Where the heavier nuclei go in LiH₄⁶⁺ as a piece of the simple cubic lattice

Sites 1–5 are fixed at (0,0,0), (1,0,0), (1,0,1), (1,1,1) and (2,1,1), in units of 1.1. Arrangement I has Li on 1; II has Li on 2; III has Li on 3. The other sites hold protons. An electron in ℝ³ has H = −½Δ − Σ Zᵢ/rᵢ in atomic units, Zᵢ being the 5 charges and rᵢ its distances to them. How do I, II and III rank by the ground energy E, and by E + U with the nuclear repulsion U?

Bounds are rounded outwards (lower ones down, upper ones up). Differences and the percentage come from the printed bounds.

First, each one's point group, its repulsion, and the upper bound from an atomic orbital exp(−Zᵢrᵢ) on the best site:
I (C₁): U = 6/1.1 + 5/√2.42 + 4/√3.63 + 3/√7.26 is in [11.88152, 11.88153]. Site 1 feels the potential 1/1.1 + 1/1.56 + 1/1.91 + 1/2.69 ≈ 2.45, and gives E ≤ −6.94.
II (C₁): U = 8/1.1 + 5/√2.42 + 4/√3.63 + 1/√7.26 is in [12.95743, 12.95744]. Site 2 feels the potential 2/1.1 + 1/1.56 + 1/1.91 ≈ 2.98, and gives E ≤ −7.47.
III (C₂): U = 8/1.1 + 7/√2.42 + 2/√3.63 + 1/√7.26 is in [13.19336, 13.19337]. Site 3 feels the potential 2/1.1 + 2/1.56 ≈ 3.10, and gives E ≤ −7.59.

By Lieb's monotonicity theorem, E can't fall if none of the 10 distances shrinks. No matching of equal nuclei does that for any two of I, II and III.

Write E = −k²/2. Relative to −½Δ + k²/2, each k/rᵢ has the eigenvalue 1/n on the nth shell of Sturmians (hydrogen orbitals with exponent k) about its site. Raising these to 1/(N+1) past shell N can only strengthen the attraction, and dropping them only weaken it, so finite matrices enclose E (Birman–Schwinger). The table has these enclosures, and how many of the 3 pairs they order.
N | I | II | III | by E | by E+U | time
2 | [−9.44, −5.11] | [−9.48, −5.47] | [−9.49, −5.53] | 0 | 0 | 40 ms
4 | [−7.66, −6.19] | [−7.96, −6.89] | [−8.02, −7.08] | 0 | 0 | 70 ms
6 | [−7.26, −6.66] | [−7.69, −7.31] | [−7.79, −7.46] | 2 | 2 | 0.2 s
9 | [−7.11, −6.88] | [−7.60, −7.45] | [−7.71, −7.58] | 2 | 2 | 2.5 s

N = 9 leaves open II/III in E, and II/III in E + U. The ground state is invariant under its point group, and the same shells give a floor ρ under the second invariant level. So an invariant Gaussian trial function with variance σ² has Temple's E ≥ ⟨H⟩ − σ²/(ρ − ⟨H⟩).
II: 565 functions (10 s) give E ≤ ⟨H⟩ ≤ −7.541369 and σ² ≤ 0.000484; with ρ = −4.71, E(II) ≥ −7.541369 − 0.000484/2.831369 ≥ −7.54154.
III: 295 functions (5.7 s) give E ≤ ⟨H⟩ ≤ −7.661542 and σ² ≤ 0.000504; with ρ = −4.51, E(III) ≥ −7.661542 − 0.000504/3.151542 ≥ −7.66171.

With the best bounds above, the differences in E are II − III in [0.12000, 0.12035] and I − II in [0.43, 0.61]. So III < II < I. The widest enclosure is 31% of the least difference between III and I, 0.551542. The differences in E + U are II − I in [0.47, 0.65] and III − II in [0.11557, 0.11594]. So I < II < III.